Free energy of the lattice gas on the square lattice with two types of bond

The infinite square lattice has a site at each integer (x,y). Sites that differ by (1,0) share a bond of type 1, and those that differ by (0,1) share a bond of type 2. Each site holds n = 0 or 1 particles. The Boltzmann weight has a factor (1/6)^(nᵢnⱼ) for each bond of type 1, (4/3)^(nᵢnⱼ) for each bond of type 2 and 4^nᵢ for each site. Bound κ = lim Z^(1/N), where Z sums these weights on a rectangle of N sites with free boundaries. The free energy per site is −kT ln κ.

Bounds are rounded outwards (lower ones down, upper ones up), and the gaps between them come from the printed numbers.

Let λₙ and μₙ be the growth factors of Z per row on an open strip and on a cylinder, with rows of n sites along y. Building Z column by column instead uses a matrix S that is symmetric, because the weights are mirror symmetric. It is also positive semidefinite, by Schur's product theorem, since the matrix of weights along a bond of a row is. Rayleigh's principle for S, with half of a strip as trial vector, gives κ^(n−m) ≥ λₙ/λₘ for any m < n, and tr Sⁿ gives κⁿ ≤ μₙ (Calkin–Wilf).

Each growth factor is the top eigenvalue of a transfer matrix T. Rows equivalent under spatial symmetry form one class. Entry (i, j) sums the weights of all rows of class j that can follow one of class i.

Strip of 1, on 0, 1: 3T = [3 12; 3 2], so λ₁ = (5 + √145)/6 ≈ 2.8403.
Strip of 2, on 00, 01, 11: 27T = [27 216 576; 27 126 96; 27 36 16] maps (51, 22, 10) to (11889, 5109, 2329), so 5109/22 ≤ 27λ₂ ≤ 11889/51. Numerically, λ₂ ≈ 8.6172.
Cylinder of 2, joined both ways round, on 00, 01, 11: 81T = [81 648 2304; 81 378 384; 81 108 64] maps (50, 20, 9) to (37746, 15066, 6786), so 15066/20 ≤ 81μ₂ ≤ 37746/50. Numerically, μ₂ ≈ 9.3087.
Strip of 3, on 000, 001, 010, 011, 101, 111: 243T = [243 1944 972 10368 3888 27648; 243 1134 972 6048 648 4608; 243 1944 162 1728 3888 4608; 243 1134 162 1008 648 768; 243 324 972 1728 108 768; 243 324 162 288 108 128] maps (49, 21, 20, 9, 9, 4) to (311067, 133857, 124947, 56937, 57747, 26027), so 124947/20 ≤ 243λ₃ ≤ 26027/4. Numerically, λ₃ ≈ 26.195.
Cylinder of 3, on 000, 001, 011, 111: 729T = [729 8748 46656 110592; 729 6318 20736 18432; 729 3888 5616 3072; 729 1458 1296 512] maps (249, 99, 42, 19) to (5108373, 2028123, 860673, 390023), so 2028123/99 ≤ 729μ₃ ≤ 390023/19. Numerically, μ₃ ≈ 28.121.

Each eigenvalue lies between a Rayleigh quotient and the largest ratio (Tv)ᵢ/vᵢ of a positive vector (Collatz–Wielandt), and what follows uses those enclosures unrounded, or the exact values. The table takes the best m, and gives the least gap so far in ln κ over the estimated entropy, Δ ≈ 0.596 per site.
n | m | κ ≥ | κ ≤ | gap/Δ | time
2 | 1 | 3.0339 | 3.0511 | 0.95% | <0.01 s
3 | 2 | 3.0398 | 3.0410 | 0.066% | <0.01 s
4 | 3 | 3.03998 | 3.04010 | 0.0066% | <0.01 s
5 | 4 | 3.039992 | 3.040006 | 0.00077% | <0.01 s
6 | 5 | 3.0399926 | 3.0399943 | 9.4×10⁻⁵% | <0.01 s
7 | 6 | 3.03999265 | 3.03999289 | 1.3×10⁻⁵% | <0.01 s
8 | 7 | 3.039992655 | 3.039992688 | 1.8×10⁻⁶% | <0.01 s
9 | 8 | 3.0399926559 | 3.0399926607 | 2.6×10⁻⁷% | <0.01 s

Strips and cylinders with rows along x give 3.0375 ≤ κ ≤ 3.0401 up to n = 10.

Altogether 1.1118550995 ≤ ln κ ≤ 1.1118551012. With all weights raised to the powers 1 ∓ 0.0001, μ₈ gives κ ≤ 3.0398358523 and κ ≤ 3.0401495374. As ln κ is convex in that power, chords to κ ≥ 3.0399926559 bound its slope, the mean log weight per site: 0.51581 ≤ ⟨ln w⟩ ≤ 0.51605. So the entropy has 0.59580 ≤ ln κ − ⟨ln w⟩ ≤ 0.59605.